The best constant in an uncertainty relation for ⟨r⟩

(a) For a particle in five dimensions and ħ = 1, let K be the infimum of ⟨p²⟩⟨r⟩². Enclose K, and compare it with Heisenberg's 25/4 for ⟨p²⟩⟨r²⟩.
(b) For a particle in five dimensions and ħ = 1, let K be the infimum of ⟨p²⟩⟨r⟩² over states with angular momentum ℓ = 1. Enclose K, and compare it with Heisenberg's 49/4 for ⟨p²⟩⟨r²⟩.
(c) For a particle in five dimensions and ħ = 1, let K be the infimum of ⟨p²⟩⟨r⟩² over states with angular momentum ℓ = 2. Enclose K, and compare it with Heisenberg's 81/4 for ⟨p²⟩⟨r²⟩.

Bounds are rounded outwards (lower ones down, upper ones up). Gaps and percentages come from the rounded numbers as printed.

(a) Dilating a state turns ⟨p²⟩ + ⟨r⟩ into ⟨p²⟩/s² + s⟨r⟩. Minimizing over dilations shows that for H = p² + V, with V = r, the lowest energy E₀ satisfies K = (4/27)E₀³. The ground state has no node, so work among radial states. Here ∇²ψ = ψ″ + 4ψ′/r, with weight r⁴.

For real W(r), integrating ‖ψ′ + Wψ‖² by parts gives H = A†A + U, with A = d/dr + W and U = V + div W − W², where div W = W′ + 4W/r (it is enough to treat ψ that vanish near r = 0). As A†A ≥ 0, E₀ ≥ inf U, and a number lies under U if the difference can be written with no negative term.

With W = a, U = r − a² + 4a/r, and inf U is largest near a = 1.00. For W = 1,
  div W = 4/r and W² = 1
  U = r − 1 + 4/r
  r(U − 3) = r² − 4r + 4 = (r − 2)² ≥ 0
so E₀ ≥ 3. Hence K ≥ (4/27)(3)³ = 4.

Upper bound. The mean energy of any trial state is at least E₀. The state ψ = e^(−a²r²/2) has ⟨rⁿ⁺²⟩/⟨rⁿ⟩ = (n + 5)/(2a²) and ⟨r⟩ = 8/(3√π·a), and kinetic energy 5a²/2. So ⟨H⟩ = 5a²/2 + 8/(3√π·a), which has a minimum near a = 0.670, and a = 2/3 gives E₀ ≤ 10/9 + 4/√π < 3.3679. The same formula turns that into K ≤ (4/27)(3.3679)³ < 5.66.

So 4.00 ≤ K ≤ 5.66, a gap of 30% of K itself. Numerically (uncertified) K ≈ 5.626. On the same scale the lower bound misses it by 29%, and the upper by 0.60%. The relation with Heisenberg's constant 25/4 is therefore false.

(b) Minimizing over dilations shows that for H = p² + V, with V = r, the lowest energy E₀ with angular momentum ℓ = 1 satisfies K = (4/27)E₀³. Writing ψ = rYf(r), with Y a spherical harmonic, makes f a radial function in 7 dimensions, with ∇²f = f″ + 6f′/r and weight r⁶.

For real W(r), integrating ‖f′ + Wf‖² by parts gives H = A†A + U, with A = d/dr + W and U = V + div W − W², where div W = W′ + 6W/r (it is enough to treat f that vanish near r = 0).

With W = a, U = r − a² + 6a/r, and inf U is largest near a = 1.14. For W = 1,
  div W = 6/r and W² = 1
  U = r − 1 + 6/r
  r(U − 191/49) = r² − 240r/49 + 6 = (r − 120/49)² + 6/2401 ≥ 0
so E₀ ≥ 191/49 > 3.897. Hence K ≥ (4/27)(191/49)³ > 8.774.

Upper bound. The state f = e^(−a²r²/2) has ⟨rⁿ⁺²⟩/⟨rⁿ⟩ = (n + 7)/(2a²) and ⟨r⟩ = 16/(5√π·a), and kinetic energy 7a²/2. So ⟨H⟩ = 7a²/2 + 16/(5√π·a), which has a minimum near a = 0.637, and a = 5/8 gives E₀ ≤ 175/128 + 128/(25√π) < 4.2559. The same formula turns that into K ≤ (4/27)(4.2559)³ < 11.421.

So 8.774 ≤ K ≤ 11.421, a gap of 23% of K itself. Numerically (uncertified) K ≈ 11.3581. On the same scale the lower bound misses it by 23%, and the upper by 0.55%. The relation with Heisenberg's constant 49/4 is therefore false.

(c) Minimizing over dilations shows that for H = p² + V, with V = r, the lowest energy E₀ with angular momentum ℓ = 2 satisfies K = (4/27)E₀³. Writing ψ = r²Yf(r), with Y a spherical harmonic, makes f a radial function in 9 dimensions, with ∇²f = f″ + 8f′/r and weight r⁸.

For real W(r), integrating ‖f′ + Wf‖² by parts gives H = A†A + U, with A = d/dr + W and U = V + div W − W², where div W = W′ + 8W/r (it is enough to treat f that vanish near r = 0).

With W = a, U = r − a² + 8a/r, and inf U is largest near a = 1.26. For W = 4/3,
  div W = 32/(3r) and W² = 16/9
  U = r − 16/9 + 32/(3r)
  r(U − 19/4) = r² − 235r/36 + 32/3 = (r − 235/72)² + 71/5184 ≥ 0
so E₀ ≥ 19/4 = 4.75. Hence K ≥ (4/27)(19/4)³ = 6859/432 > 15.877.

Upper bound. The state f = e^(−a²r²/2) has ⟨rⁿ⁺²⟩/⟨rⁿ⟩ = (n + 9)/(2a²) and ⟨r⟩ = 128/(35√π·a), and kinetic energy 9a²/2. So ⟨H⟩ = 9a²/2 + 128/(35√π·a), which has a minimum near a = 0.612, and a = 3/5 gives E₀ ≤ 81/50 + 128/(21√π) < 5.0589. The same formula turns that into K ≤ (4/27)(5.0589)³ < 19.181.

So 15.877 ≤ K ≤ 19.181, a gap of 17% of K itself. Numerically (uncertified) K ≈ 19.0901. On the same scale the lower bound misses it by 17%, and the upper by 0.48%. The relation with Heisenberg's constant 81/4 is therefore false.